Casimir inequalities for a spin-(2, 1, 2, ½) Heisenberg strip with four sites and one triangle per cell

Each cell n ∈ ℤ has spins aₙ, bₙ, cₙ and dₙ of lengths 2, 1, 2 and ½ (ħ = 1), and

H = Σₙ [aₙ·bₙ + bₙ·cₙ + aₙ·cₙ + cₙ·dₙ + dₙ·aₙ₊₁].

Bound the ground-state energy per cell, e, in exact rationals by adding angular momenta.

Bounds and percentage ranges are rounded outwards (lower ends down, upper ends up), but a fraction's decimal after ≈ is rounded to the nearest. The gap and percentages come from the printed bounds.

Averaged over n, let x = ⟨aₙ·bₙ + bₙ·cₙ⟩/2, y = ⟨aₙ·cₙ⟩ and z = ⟨cₙ·dₙ + dₙ·aₙ₊₁⟩/2, so that e = 2x + y + 2z. A block here is two groups of spins, with one coupling inside each and one between them. The pairs in a group of total length A add up to [A(A + 1) − Σs(s + 1)]/2, and groups of lengths A ≥ B have a scalar product in [−B(A + 1), AB]. A block's lowest level, averaged over its images under the lattice's symmetries, is a linear inequality on the means, and a linear program combines these.

Single bonds give x ≥ −3, y ≥ −6 and z ≥ −3/2, so e ≥ −6 − 6 − 3 = −15.

Blocks of three spins:
- (a₁ + b₁ + c₁)² ≥ 0 puts its three pairs' sum at or above (0 − 2×6 − 2)/2, so 2x + y ≥ −7 (the last optimum had −12).
- d₁·(c₁ + a₂) ≥ −½×(4 + 1), so z ≥ −5/4 (was −3/2).
Then e = (2x + y) + 2z ≥ −7 − 5/2 = −19/2 = −9.5. An optimal point is x = −1, y = −5, z = −5/4. Such blocks of four, five or six gain nothing in x, y and z alone.

Bring in the uncoupled p = ⟨bₙ·dₙ + dₙ·bₙ₊₁⟩/2 and q = ⟨aₙ·dₙ + dₙ·cₙ₊₁⟩/2, which must cancel in the end:
- (a₁ + b₁ + c₁ + d₁)² ≥ 3/4 (spin ½ or more) puts its six pairs' sum at or above (3/4 − 2×6 − 2 − 3/4)/2, so 2x + y + z + p + q ≥ −7.
- With a₁ + b₁ + d₁ of length ½, 3/2, 5/2 or 7/2, 7 c₁·(a₁ + b₁ + d₁) + 4 (a₁·b₁ + a₁·d₁ + b₁·d₁) is at least −21/2 − 16 = −53/2, −63/2 − 10 = −83/2, −49 + 0 = −49 or −63 + 14 = −49, so 11x + 7y + 7z + 4p + 4q ≥ −49.
- With a₁ + b₁ of length 1, 2 or 3, −4 d₁·(a₁ + b₁) + a₁·b₁ is at least −2 − 3 = −5, −4 − 1 = −5 or −6 + 2 = −4, so x − 4p − 4q ≥ −5.
Then e = (8/15)(2x + y + z + p + q) + (1/15)(11x + 7y + 7z + 4p + 4q) + (1/5)(x − 4p − 4q) + z ≥ −56/15 − 49/15 − 1 − 5/4 = −37/4 = −9.25. An optimal point is x = −1, y = −19/4, z = −5/4, p = 0, q = 1.

All two-group blocks of up to six among seven consecutive spins (ordered a₁, b₁, c₁, d₁, a₂, …), with 15 unknowns, stay at −37/4. The uncoupled p and q were picked with hindsight, by trying subsets of the means in this program's certificate.

From above, take products of blocks in which two groups at full length are coupled to their least total spin. The projection theorem gives the moments, and a bond between blocks has their product. Periods of 1 and 2 cells were searched.
- Single spins, repeated every two cells: point a₁, d₁, c₂ up and b₁, c₁, a₂, b₂, d₂ down. Then x = (−2×2 + 2×2)/4 = 0, y = −4 and z = −1, so e ≤ −6.
- Pairs, repeated every two cells: couple a₁ with b₁ to total spin 1, pointing up, so that ⟨a₁·b₁⟩ = −3, ⟨aᶻ₁⟩ = 3/2 and ⟨bᶻ₁⟩ = −1/2; likewise c₂ with b₂, pointing up; point d₁ up and c₁, a₂, d₂ down. Then x = (−2×3 + 2×1)/4 = −1, y = −3 and z = (−2×1 − 2×3/4)/4 = −7/8, so e ≤ −27/4 = −6.75.
- Up to five spins, repeated every two cells: couple a₁ + b₁ + d₁ (spin 7/2) with c₁ to total spin 3/2, pointing up, so that ⟨a₁·c₁⟩ = −36/7, ⟨b₁·c₁⟩ = −18/7, ⟨c₁·d₁⟩ = −9/7, ⟨aᶻ₁⟩ = 54/35, ⟨bᶻ₁⟩ = 27/35, ⟨dᶻ₁⟩ = 27/70 and ⟨cᶻ₁⟩ = −6/5; likewise a₂ + b₂ + d₂ with c₂, pointing down. Then x = (2×2 − 2×18/7)/4 = −2/7, y = −36/7 and z = (−2×9/7 − 2×729/1225)/4 = −1152/1225, so e ≤ −9304/1225 ≈ −7.5951.

Numerically, locally translation-invariant density matrices on 7 spins certify e ≥ −8.92001 (2 s for the best cluster tried), and a matrix-product state of bond dimension 32 certifies e ≤ −8.795 (2 s). The gap between the rational bounds −37/4 and −9304/1225 is 1.65, about 19% of |e| ≈ 8.795. By the numerical bounds, the rational lower bound's own error is 19 to 28% of that gap.

The matrix-product state has x = −1.031, y = −4.505, z = −1.114, p = 0.129 and q = 0.709 (uncertified). Its excess over −37/4, which includes its own error, is the sum of each inequality's slack times its multiplier:

inequality | slack | multiplier | product
2x + y + z + p + q ≥ −7 | 0.157 | 8/15 | 0.084
11x + 7y + 7z + 4p + 4q ≥ −49 | 1.678 | 1/15 | 0.112
x − 4p − 4q ≥ −5 | 0.617 | 1/5 | 0.123
z ≥ −5/4 | 0.136 | 1 | 0.136

These products, from the rounded means, add up to 0.455.